A Delsarte–Yudin test of the harmonic frame {0, 1, 6, 17} modulo 24 as a ground state of exp(−r²) on ℂP³

N = 24 pure states of a system with 4 levels act as classical particles. Unit vectors x and y have the distance r = √(1 − |⟨x,y⟩|²). The energy E sums exp(−r²) over all 276 pairs, and E₀ is its minimum. The candidate is the states with amplitudes ω^(ja)/√4, where ω = exp(2πi/24), a runs over 0, 1, 6, 17, and j = 0, …, 23.

Bounds are rounded outwards (lower ones down, upper ones up). Unlike other decimals, differences from a bound (also as percentages) use its printed value, and shares of the slack are rounded so that they add up.

Among the a, the differences 1, 2, …, 12 modulo 24 occur 1, 0, 0, 0, 1, 1, 1, 1, 0, 0, 1, 0 times. So |Σ ω^(ja)|² = 3, 1, 6, 9, 3, 4, 3, 1, 6, 1, 3, 0 for j = 1, …, 12, and dividing by 16 gives the squared overlaps.

With t = |⟨x,y⟩|², a pair has f(t) = exp(t − 1). The zonal polynomials of ℂP³ are P₁ = (4t − 1)/3, P₂ = (15t² − 10t + 1)/6, P₃ = (56t³ − 63t² + 18t − 1)/10, … Decimals are calculated from unrounded values, and then rounded.
t | partners n | f | P₁ | P₂ | P₃
0 | 1 | 0.367879 | −1/3 | 1/6 | −1/10
1/16 | 6 | 0.391606 | −1/4 | 37/512 | −11/1024
3/16 | 8 | 0.443747 | −1/12 | −89/1536 | 271/5120
1/4 | 2 | 0.472367 | 0 | −3/32 | 7/160
3/8 | 4 | 0.535261 | 1/6 | −41/384 | −1/64
9/16 | 2 | 0.645649 | 5/12 | 31/1536 | −431/5120
So E/N = ½ Σ n f = 5.32228. The candidate's structure factors S_k = 1 + Σ n P_k are S₁ = 0, S₂ = 9/16, S₃ = 357/320, so it's a 1-design. Any configuration's S_k are sums of squares, and for h = Σ c_k P_k,
2E/N = 24c₀ − h(1) + Σ n (f − h) + Σ_(k≥1) c_k S_k.
A bound needs h ≤ f and c₁, c₂, … ≥ 0.

In an ideal 2-design, the 23 partners would have Σt = 5, Σt² = 7/5. Radau quadrature puts them at 0 and the root of 25t − 7, with weights 5.14, 17.86. The divided differences of f at 0, 7/25, 7/25 are
order 0: 0.367879, 0.486752, 0.486752
order 1: 0.424546, 0.486752
order 2: 0.222166
Newton's products expand as
t = 1/4 + (3/4) P₁
t(t − 7/25) = 3/100 + (29/100) P₁ + (2/5) P₂
So h = 0.480681 + 0.382837 P₁ + 0.0888664 P₂. The slack f − h = t(t − 7/25)² f⁽³⁾(ξ)/6 is nonnegative, like every derivative of f. Hence E₀/N ≥ (24c₀ − h(1))/2 ≈ (24 × 0.480681 − 0.95238)/2, and
5.2919 ≤ E₀/N ≤ 5.3223.

These bounds differ by 0.0304, which is 14% of the 0.219 saved over random positions. Of the slack, 2.1% comes from t = 1/16, 1.6% from t = 3/16, under 0.1% from t = 1/4, 1.7% from t = 3/8, 12.1% from t = 9/16 and 82.5% from S₂. The candidate is not a ground state: numerical descent reaches a verified E/N ≤ 5.2928, which is below the candidate's E/N by 0.0295, or 97% of the gap. So 5.2919 ≤ E₀/N ≤ 5.2928.

Lower degrees give 5.257 (degree 1, contacts at 0.217).